The order of the levels of a Coulomb potential with an exponential well

In the continuum in three dimensions, H = −½∇² + V(r) in atomic units, with V(r) = −1/r − 8e^(−0.25r). A level's label starts with its number of radial nodes plus ℓ + 1. In what order do the lowest levels come, and how short a proof does each step have?

Bounds are rounded outwards (lower ones down, upper ones up), and each staircase's heights away from the curve that it bounds, sometimes with an extra margin. Gaps between levels come from the printed numbers.

At a fixed energy ε, w = √r times the radial function obeys w″ = Qw in the variable ln r, with Q = (ℓ + ½)² + 2r²(V − ε). By Sturm's theorem its zeros count the sector's levels below ε, and raising Q can only remove zeros. So a staircase above Q can prove that one level is below ε, and a staircase below Q that the next is above. The table lists consecutive levels from a validated integration, with the running number of states, not counting spin. It then gives the gap to the next level, between the middles of their intervals and relative to the lower one's binding energy, a separating ε, and the fewest steps found for the two staircases, with at most 60 each and round radii.

level | E between | states | gap | ε | steps
1s | −6.774 and −6.773 | 1 | 25% | −5.6 | 5 + 3
2p | −5.076 and −5.075 | 4 | 11% | −4.9 | 16 + 12
2s | −4.536 and −4.535 | 5 | 11% | −4.2 | 16 + 8
3d | −4.040 and −4.039 | 10 | 11% | −3.8 | 9 + 15
3p | −3.593 and −3.592 | 13 | 9.7% | −3.4 | 20 + 6
4f | −3.2443 and −3.2442 | 20 | 1.4% | – | none found
3s | −3.1980 and −3.1979 | 21 | 9.7% | −3 | 31 + 23
4d | −2.889 and −2.888 | 26 | 10% | −2.7 | 16 + 8
5g | −2.594 and −2.593 | 35 | – | – | –

Two of these pairs of staircases are written out below. On a step of height ±k², let a be k times its length in ln r. Then y = w′/w becomes k(y + k tanh a)/(k + y tanh a) for +k², and k(y − k tan a)/(k + y tan a) for −k². A finite first step starts w at y = k, and the last step adds a zero if it's entered with y < −k. A wall is an infinitely high step, which starts w at zero or ends the count. Each row gives the radius where a step ends, its height (proved in interval arithmetic), a, the new y and the zeros so far. The proof itself uses unrounded a and y.

For 2s < −4.2, Q = 0.25 − 2r + 8.4r² − 16r²e^(−0.25r), and a staircase above Q must give at least two zeros:
r | height | a | y | zeros
0.1 | 0.26 | – | 0.5099 | 0
0.18 | −0.02 | 0.08313 | 0.3830 | 0
0.265 | −0.33 | 0.2222 | 0.2201 | 0
0.35 | −0.74 | 0.2393 | 0.009620 | 0
0.43 | −1.21 | 0.2264 | −0.2433 | 0
0.54 | −1.71 | 0.2979 | −0.6838 | 0
0.67 | −2.45 | 0.3376 | −1.457 | 0
1.25 | −3.39 | 1.148 | 7.309 | 1
1.5 | −7.41 | 0.4963 | 2.378 | 1
2.1 | −8.59 | 0.9862 | −0.9214 | 1
2.4 | −6.74 | 0.3467 | −2.133 | 1
2.7 | −3.3 | 0.2140 | −3.393 | 1
3 | 1.83 | 0.1425 | −4.964 | 1
3.5 | 14.45 | 0.5860 | −9.496 | 1
4.7 | 67.26 | 2.418 | 10.20 | 2
∞ | wall | – | – | 2

For 3d > −4.2, Q = 6.25 − 2r + 8.4r² − 16r²e^(−0.25r), and a staircase below Q must give no zeros:
r | height | a | y | zeros
0.71 | 2.31 | – | 1.520 | 0
0.95 | 0.54 | 0.2140 | 1.166 | 0
1.15 | −0.82 | 0.1730 | 0.8229 | 0
1.4 | −2.19 | 0.2911 | 0.3253 | 0
2.4 | −3.2 | 0.9642 | −1.785 | 0
2.8 | −0.75 | 0.1335 | −2.629 | 0
3.4 | 4.21 | 0.3984 | −3.597 | 0
∞ | 17.49 | – | k ≈ 4.182 | 0

For 3d < −3.8, Q = 6.25 − 2r + 7.6r² − 16r²e^(−0.25r), and a staircase above Q must give at least one zero:
r | height | a | y | zeros
0.79 | 6.26 | – | 2.502 | 0
1.1 | 1.22 | 0.3656 | 1.611 | 0
1.35 | −1.45 | 0.2466 | 0.9784 | 0
1.6 | −3.4 | 0.3133 | 0.3251 | 0
2.45 | −4.95 | 0.9480 | −2.304 | 0
2.8 | −2.05 | 0.1912 | −3.749 | 0
3.3 | 6.06 | 0.4045 | −6.746 | 0
4.2 | 33.15 | 1.389 | 48.25 | 1
∞ | wall | – | – | 1

For 3p > −3.8, Q = 2.25 − 2r + 7.6r² − 16r²e^(−0.25r), and a staircase below Q must give at most one zero:
r | height | a | y | zeros
0.265 | 1.2 | – | 1.095 | 0
0.39 | 0.4 | 0.2444 | 0.8812 | 0
0.5 | −0.4 | 0.1571 | 0.6398 | 0
0.59 | −1.1 | 0.1736 | 0.4118 | 0
0.71 | −2.1 | 0.2683 | 0.01243 | 0
0.81 | −3 | 0.2282 | −0.3892 | 0
0.94 | −4.1 | 0.3014 | −1.083 | 0
1.1 | −5.5 | 0.3686 | −2.421 | 0
1.3 | −7.1 | 0.4451 | −6.519 | 0
2.6 | −10.2 | 2.214 | −0.6055 | 1
2.9 | −8.1 | 0.3108 | −1.631 | 1
3.2 | −4.9 | 0.2179 | −2.535 | 1
3.6 | −0.1 | 0.03725 | −3.631 | 1
4.1 | 9.2 | 0.3945 | −4.527 | 1
∞ | 25.3 | – | k ≈ 5.030 | 1